A spin glass with local fields on the triangular lattice, repeating every 20 sites

The infinite triangular lattice consists of the integer points (x, y), with metric R² = x² + xy + y². Spins σ = ±1 have H = −Σ J σσ′ − Σ η σ, with bonds on the pairs at R² = 1. The couplings have periods (5,0) and (0,4). Counting x from 0 along each row, the rows y = 0 to 3 of a cell are abcde, fghij, klmno, pqrst. Two letters name a bond, which may cross into the next cell. Unless listed, J = 1 and η = 0.

Sample 1: J = −1 on ae, aq, cd, ch, de, fj, fk, gh, hl, im, in, kt, no, st; η = −1 on p; η = 1 on i, m; η = −2 on b, j, k, l; η = 2 on e, r, t.
Sample 2: J = −1 on af, bg, de, fg, hi, nr, ot, pt; η = −1 on s; η = 1 on b, i, k; η = −2 on r; η = 2 on a, j, t.
Sample 3: J = −1 on aq, cd, di, et, rs; η = −1 on b; η = 1 on j, q; η = −2 on a, i, r; η = 2 on s.
Sample 4: J = −1 on de, dh, ej, fj, gh, hl, hm, rs; η = −1 on p; η = 1 on c, e; η = −2 on l, m, r, t; η = 2 on a, o.

Bound each sample's ground-state energy per cell, E₀, over all configurations of the infinite lattice.

Per cell, E = −S + 2W, where S is the sum of the strengths |J| and |η|, and W is that sum over the broken (positive) terms. A loop with a negative product of J, or a path [a…b] with a negative product of J and its two end fields, must break one of these terms. If such loops and paths are weighted so that those through each term add to at most its strength, their total weight is at most W. Those tried here repeat no letter, paths have at most 6 terms, and loops must close in the infinite lattice.

Sample 1 has S = 77. Its shortest candidates have 3 terms ([br], [ej], [ep], [ij], [im], [lm], [pt], abq, aej, aep, afj, apq, cds, dei, det, dst, fgk, fjo, fko, him, hlm, ijn, jno, kot, kpt, nos, ost), and the best weights give W ≥ 14. Breaking aq, br, de, ds, ej, ep, fj, fk, hm, ij, no, ot, pt, m in every cell (a single letter is a field) would pay for these, but gives [bqr] no break. Allowing up to 4 terms (84 candidates) gives 15.
The certificate puts weight 1 on abq, aep, cds, dei, fgk, fjo, him, ijn, kot, nos, [br], [ej], [lm], [pt], [bcr]. So E₀ ≥ −77 + 2·15 = −47.
Setting σ = +1 only on d, e, h, i, t breaks aq, de, ds, ej, ep, fj, fk, hm, ij, no, ot, pt, m, r, so W = 15 and E₀ = −47. The shortest loops and paths proved 93% of W.

Sample 2 has S = 72. Its shortest candidates have 3 terms ([br], [st], abf, afj, bcg, dei, det, dhi, ept, fgk, him, kot, kpt, mnr, nrs, ost), and the best weights give W ≥ 10. Breaking af, bc, br, de, ep, fg, hi, kt, nr, st in every cell would pay for these, but gives aetp no break. Allowing up to 4 terms (64 candidates) gives 11.
The certificate puts weight 1 on abf, bcg, dei, ept, fgk, him, kot, nrs, [br], [st], [aqr]. So E₀ ≥ −72 + 2·11 = −50.
Setting σ = +1 on the whole cell breaks af, bg, de, fg, hi, nr, ot, pt, r, s, so W = 11 and E₀ = −50. The shortest loops and paths proved 91% of W.

Sample 3 has S = 71. Its shortest candidates have 3 terms ([aj], [bq], [ij], [qr], abq, apq, cdh, cds, crs, dei, det, dhi, ept, nrs), and the best weights give W ≥ 7. Breaking aq, cd, di, et, rs, j, q in every cell would pay for these, but gives [bcs] no break. Allowing up to 4 terms (49 candidates) gives 9.
The certificate puts weight 1 on abq, cdh, dei, ept, [aj], [qr], nosr, [bcs], [ins]. So E₀ ≥ −71 + 2·9 = −53.
Setting σ = −1 on the whole cell breaks aq, cd, di, et, rs, j, q, s, so W = 9 and E₀ = −53. The shortest loops and paths proved 78% of W.

Sample 4 has S = 75. Its shortest candidates have 3 terms ([ap], [cr], [ep], [et], [ot], aej, afj, cdh, cgh, crs, dei, det, dhi, eij, fjo, him, nrs), and the best weights give W ≥ 10. Breaking ae, ch, cr, ei, et, fj, hi, ot, rs, p in every cell would pay for these, but gives ajep no break. Allowing up to 4 terms (63 candidates) gives 12.
The certificate puts weight 1 on aej, cdh, dei, fjo, him, nrs, [ap], [cr], [et], [ot], [aqr], [lko]. So E₀ ≥ −75 + 2·12 = −51.
Setting σ = +1 only on h breaks ch, de, ej, fj, hi, rs, a, c, e, o, so W = 12 and E₀ = −51. The shortest loops and paths proved 83% of W.

All this took 0.3 s, with the cell's loops and paths already listed.